Squares of differential operators for a quartic dispersion

(a) On the line, with p = −i d/dx, let H = p⁴ + px²p − p² + 4x⁴ + x². Enclose E₀, the infimum of ⟨H⟩.
(b) As in (a), with H = p⁴ + px²p − 4p² + 4x⁴ + x².
(c) As in (a), with H = p⁴ + px²p − 6p² + 4x⁴ + x².

Bounds are rounded outwards (lower ones down, upper ones up). Gaps and percentages come from the rounded numbers as printed.

(a) H is real, so take ψ real. Products are reduced by parts: ∫fψψ′ = −½∫f′ψ², ∫fψ′ψ″ = −½∫f′ψ′² and ∫fψψ″ = ∫(½f″ψ² − fψ′²).

The squares
  ‖ψ″ − (1/2)x²ψ + ψ‖² = ⟨p⁴ + px²p − 2p² + (1/4)x⁴ − x²⟩
  (15/4)‖x²ψ − (4/15)ψ‖² = ⟨(15/4)x⁴ − 2x² + 4/15⟩
  ‖ψ′ + 2xψ‖² = ⟨p² + 4x² − 2⟩
add up to ⟨H − 26/15⟩, so E₀ ≥ 26/15 > 1.733.

Mixing xψ′ into the squares does better:
  ‖ψ″ + 2x²ψ + (11/5)xψ′ + (6/5)ψ‖² = ⟨p⁴ + (21/25)px²p − (23/5)p² + 4x⁴ − (42/5)x² + 14/5⟩
  (4/25)‖xψ′ + ψ‖² = ⟨(4/25)px²p⟩
  (18/5)‖ψ′ + (29/18)xψ‖² = ⟨(18/5)p² + (841/90)x² − 29/5⟩
  (1/18)‖xψ‖² = ⟨(1/18)x²⟩
These add up to ⟨H − 3⟩, so E₀ ≥ 3.

The state e^(−3x²/4) has ⟨p⁴⟩ = 27/16, ⟨px²p⟩ = 3/4, ⟨p²⟩ = 3/4, ⟨x⁴⟩ = 1/3 and ⟨x²⟩ = 1/3, so E₀ ≤ 27/16 + 3/4 − 3/4 + 4/3 + 1/3 = 161/48 < 3.355.

The state (1 − x²/5)e^(−x²/2) has ⟨p⁴⟩ = 537/332, ⟨px²p⟩ = 273/332, ⟨p²⟩ = 127/166, ⟨x⁴⟩ = 105/332 and ⟨x²⟩ = 55/166, so E₀ ≤ 537/332 + 273/332 − 127/166 + 105/83 + 55/166 = 543/166 < 3.272.

So 3.000 ≤ E₀ ≤ 3.272, a gap of 9.1% of the height above the least value of H's Weyl symbol (2.99). Numerically (uncertified) E₀ ≈ 3.2354. On the same scale the lower bounds 1.733 and 3.000 miss it by 50% and 7.9%, and the upper bounds 3.355 and 3.272 by 4.0% and 1.2%.

(b) The squares
  ‖ψ″ − (1/2)x²ψ + (17/8)ψ‖² = ⟨p⁴ + px²p − (17/4)p² + (1/4)x⁴ − (17/8)x² + 225/64⟩
  (15/4)‖x²ψ − (7/60)ψ‖² = ⟨(15/4)x⁴ − (7/8)x² + 49/960⟩
  (1/4)‖ψ′ + 4xψ‖² = ⟨(1/4)p² + 4x² − 1⟩
add up to ⟨H + 77/30⟩, so E₀ ≥ −77/30 > −2.567.

Mixing xψ′ into the squares does better:
  ‖ψ″ + 2x²ψ + (89/40)xψ′ + (69/40)ψ‖² = ⟨p⁴ + (1521/1600)px²p − (227/40)p² + 4x⁴ − (129/20)x² + 251/80⟩
  (79/1600)‖xψ′ − (21/79)ψ‖² = ⟨(79/1600)px²p + 21/1264⟩
  (67/40)‖ψ′ + (141/67)xψ‖² = ⟨(67/40)p² + (19881/2680)x² − 141/40⟩
  (17/536)‖xψ‖² = ⟨(17/536)x²⟩
These add up to ⟨H − 293/790⟩, so E₀ ≥ 293/790 > 0.370.

The state e^(−x²) has ⟨p⁴⟩ = 3, ⟨px²p⟩ = 3/4, ⟨p²⟩ = 1, ⟨x⁴⟩ = 3/16 and ⟨x²⟩ = 1/4, so E₀ ≤ 3 + 3/4 − 4 + 3/4 + 1/4 = 3/4 = 0.75.

The state (1 − x²/3)e^(−2x²/3) has ⟨p⁴⟩ = 524/153, ⟨px²p⟩ = 59/68, ⟨p²⟩ = 58/51, ⟨x⁴⟩ = 171/1088 and ⟨x²⟩ = 31/136, so E₀ ≤ 524/153 + 59/68 − 232/51 + 171/272 + 31/136 = 1469/2448 < 0.601.

So 0.370 ≤ E₀ ≤ 0.601, a gap of 5.7% of the height above the least value of H's Weyl symbol (4.03). Numerically (uncertified) E₀ ≈ 0.5339. On the same scale the lower bounds −2.567 and 0.370 miss it by 77% and 4.1%, and the upper bounds 0.750 and 0.601 by 5.4% and 1.7%.

(c) The squares
  ‖ψ″ − (1/2)x²ψ + (31/10)ψ‖² = ⟨p⁴ + px²p − (31/5)p² + (1/4)x⁴ − (31/10)x² + 861/100⟩
  (15/4)‖x²ψ − (1/15)ψ‖² = ⟨(15/4)x⁴ − (1/2)x² + 1/60⟩
  (1/5)‖ψ′ + 4xψ‖² = ⟨(1/5)p² + (16/5)x² − 4/5⟩
  (7/5)‖xψ‖² = ⟨(7/5)x²⟩
add up to ⟨H + 587/75⟩, so E₀ ≥ −587/75 > −7.83.

Mixing xψ′ into the squares does better:
  ‖ψ″ + 2x²ψ + (11/5)xψ′ + (11/5)ψ‖² = ⟨p⁴ + (21/25)px²p − (33/5)p² + 4x⁴ − (22/5)x² + 4⟩
  (4/25)‖xψ′ + ψ‖² = ⟨(4/25)px²p⟩
  (3/5)‖ψ′ + 3xψ‖² = ⟨(3/5)p² + (27/5)x² − 9/5⟩
These add up to ⟨H + 11/5⟩, so E₀ ≥ −11/5 = −2.2.

The state e^(−x²) has ⟨p⁴⟩ = 3, ⟨px²p⟩ = 3/4, ⟨p²⟩ = 1, ⟨x⁴⟩ = 3/16 and ⟨x²⟩ = 1/4, so E₀ ≤ 3 + 3/4 − 6 + 3/4 + 1/4 = −5/4 = −1.25.

The state (1 − x²/2)e^(−3x²/4) has ⟨p⁴⟩ = 91/16, ⟨px²p⟩ = 35/36, ⟨p²⟩ = 55/36, ⟨x⁴⟩ = 11/81 and ⟨x²⟩ = 5/27, so E₀ ≤ 91/16 + 35/36 − 55/6 + 44/81 + 5/27 = −2305/1296 < −1.77.

So −2.20 ≤ E₀ ≤ −1.77, a gap of 6.5% of the height above the least value of H's Weyl symbol (6.62). Numerically (uncertified) E₀ ≈ −1.880. On the same scale the lower bounds −7.83 and −2.20 miss it by 90% and 4.8%, and the upper bounds −1.25 and −1.77 by 9.5% and 1.7%.